Delsarte–Yudin and Cohn–Woo three-point bounds for 31 particles on the sphere S¹¹ with the Riesz repulsion 1/r⁸

N = 31 classical particles lie on the unit sphere in ℝ¹², and r is the chord between two. The energy E sums 1/r⁸ over all 465 pairs, and E₀ is its minimum.

Bounds are rounded outwards (lower ones down, upper ones up). The percentages that pairs and triples leave or close come from the printed bounds.

With t = x·y = 1 − r²/2, a pair has f(t) = 1/(2 − 2t)⁴. The zonal polynomials of S¹¹ are P₁ = t, P₂ = (12t² − 1)/11, P₃ = (14t³ − 3t)/11, P₄ = (224t⁴ − 84t² + 3)/143, … By the addition theorem, each structure factor S_k = 1 + (2/31) Σ_pairs P_k(t) is a sum of squares. For h = Σ c_k P_k,
E = 480.5 c₀ − 15.5 h(1) + Σ_pairs (f − h) + 15.5 Σ_(k≥1) c_k S_k,
so E₀ ≥ 480.5 c₀ − 15.5 h(1) if h ≤ f and c₁, c₂, … ≥ 0.

Where should h touch f? The uniform moments are ⟨t^j⟩ = 0, 1/12, 0, 1/56, … If S₁ to S_m vanished, a particle's 30 partners would have Σ t^j = 31⟨t^j⟩ − 1 = −1, 19/12, −1, −25/56, … up to j = m. Rule m, the Gauss or Radau quadrature for these sums, puts w partners at each root t of a polynomial. As f's derivatives are nonnegative, its Hermite interpolant there is an h ≤ f. Each has c_k ≥ 0, and proves E₀ ≥ 15.5 Σ w f. The last column is the rule's own 1 + Σ w P_(m+1)(t), which no real configuration can make negative. All entries are calculated from the unrounded t and w.
m | polynomial | t (w) | f(t) | lower bound | S_(m+1)
1 | 30t + 1 | −1/30 (30) | 0.05482 | 25.49 | −1.7
2 | (t + 1)(348t − 7) | −1 (1.57), 0.020 (28.43) | 0.003906, 0.06779 | 29.96 | −0.73
3 | 216t² + 132t − 7 | −0.660 (3.49), 0.049 (26.51) | 0.008227, 0.07644 | 31.85 | 1.7
At m = 4, the rule has a root outside (−1, 1). Rule 3 has S₅ = 1.1, S₆ = 0.76, S₇ = 1.0, S₈ = 1.0, S₉ = 1.0, and nothing negative up to k = 16, so by duality those degrees add nothing.

For an explicit h of degree 3, round the nodes to −0.65, −0.65, 0.05, 0.05 (doubled where h is tangent). Calculated unrounded and shown to 4 decimals, f's divided differences are
order 0: 0.0084, 0.0084, 0.0767, 0.0767
order 1: 0.0204, 0.0976, 0.3231
order 2: 0.1102, 0.3222
order 3: 0.3028
h = 0.0084 + 0.0204(t + 0.65) + 0.1102(t + 0.65)² + 0.3028(t + 0.65)²(t − 0.05)
= 0.0619 + 0.2719t + 0.4887t² + 0.3028t³
= 0.1026 + 0.3368 P₁ + 0.448 P₂ + 0.2379 P₃.
Here f − h = (t + 0.65)²(t − 0.05)² f⁽⁴⁾(ξ)/24 ≥ 0, h(1) = 1.125 and E₀ ≥ 31.8.

Could real particles follow rule 3? Call its shells A, B. The polynomials ℓ_a = Σ ℓ_ak P_k that are 1 on shell a and 0 on the others are 0.0692 − 1.4099 P₁, 0.9308 + 1.4099 P₁. Sums of their products would be uniform averages, so a pair in shell c, at t, would carry 31 Σ ℓ_ak ℓ_bk P_k(t)/n_k − ℓ_a(1)δ_bc − ℓ_b(1)δ_ac triangles with the other sides a and b, where n_k = 1, 12 counts harmonics. The table uses the unrounded t and ℓ.
ab on c | Gram determinant | count
AA on A | −0.883 | −0.56
AB on A | 0.169 | 3.046
BB on A | 0.556 | 23.468
AA on B | 0.169 | 0.401
AB on B | 0.556 | 3.086
BB on B | 0.993 | 22.428
The count is negative for AA on A. About one particle, each of its B partners would see others at azimuthal cosines −0.664 (×3.086), 0.047 (×22.428), so (from the unrounded values) their structure factors on S¹⁰ would start 0, 0, 0.13, 1.7, 1.15, 0.74.

For three distinct particles x, y, z let u = x·y, v = x·z, p = y·z − uv and q = (1 − u²)(1 − v²). The zonal polynomials of the azimuths about x become Q₀ = 1, Q₁ = p, Q₂ = (11p² − q)/10, Q₃ = (13p³ − 3pq)/10, Q₄ = (65p⁴ − 26p²q + q²)/40, Q₅ = (17p⁵ − 10p³q + pq²)/8, … Averaged over triples, M_k[i, j] = 29⟨u^i v^j Q_k⟩ + ⟨u^(i+j) (1 − u²)^k⟩ is positive semidefinite, by the same addition theorem, and the Gram determinant requires q ≥ p². A semidefinite program adds this up to total degree D, and interval arithmetic verifies its bound.
D | moments | nearest shells t (w) with w > 0.06, uncertified | lower bound | seconds
6 | 22 | −1 (0.3), −0.61 (3.3), 0.02 (16.7), 0.1 (9.7) | 32.20 | 0.4
8 | 40 | −0.72 (2), −0.34 (3.2), 0.06 (24.3), 0.3 (0.5) | 33.190 | 0.9
10 | 66 | …, −0.73 (1.2), −0.55 (1.9), −0.13 (6.1), 0.08 (20.3), 0.28 (0.4) | 33.345 | 1.1
12 | 101 | −0.94 (0.2), −0.59 (3.3), −0.23 (0.5), −0.003 (16.5), 0.14 (9.5) | 33.419 | 7.6
14 | 146 | …, −0.65 (0.7), −0.58 (2.8), −0.12 (0.3), −0.0003 (16.9), 0.14 (9.1) | 33.426 | 14
16 | 203 | −1 (0.1), −0.59 (3.6), 0 (17.5), 0.15 (8.7) | 33.427 | 28

The best of 1000 numerical descents has, numerically, 7 kinds of site, with t from −0.681 to 0.197. Its verified energy gives 33.427 ≤ E₀ ≤ 33.633. Pairs alone leave 5.3% of the upper bound. Triples close 19.6% of that at D = 6, 75.2% at D = 8, 83.8% at D = 10, 88.0% at D = 12, 88.4% at D = 14 and 88.4% at D = 16, leaving 0.61%.

At D = 8 the gain over pairs (uncertified) falls to 34% without M₀, 23% without M₁ and 77% without M₂. It stays above 95% without any one of q ≥ p², M₃ and M₄. At D = 16, S₁ to S₅ are 0, 0.0052, 0.18, 1.6, 1.1 in the relaxed optimum (where 0 means under 10⁻⁴) and 1.6×10⁻⁵, 0.0034, 0.22, 1.5, 1.1 in the trial. On the trial, the certificate's slack comes from penalized triangles (61%), M₂ (21%), M₁ (10%) and smaller terms (8%). No pair's slack can exceed the gap, so interval bounds on it show that a ground state has every r ≥ 0.72.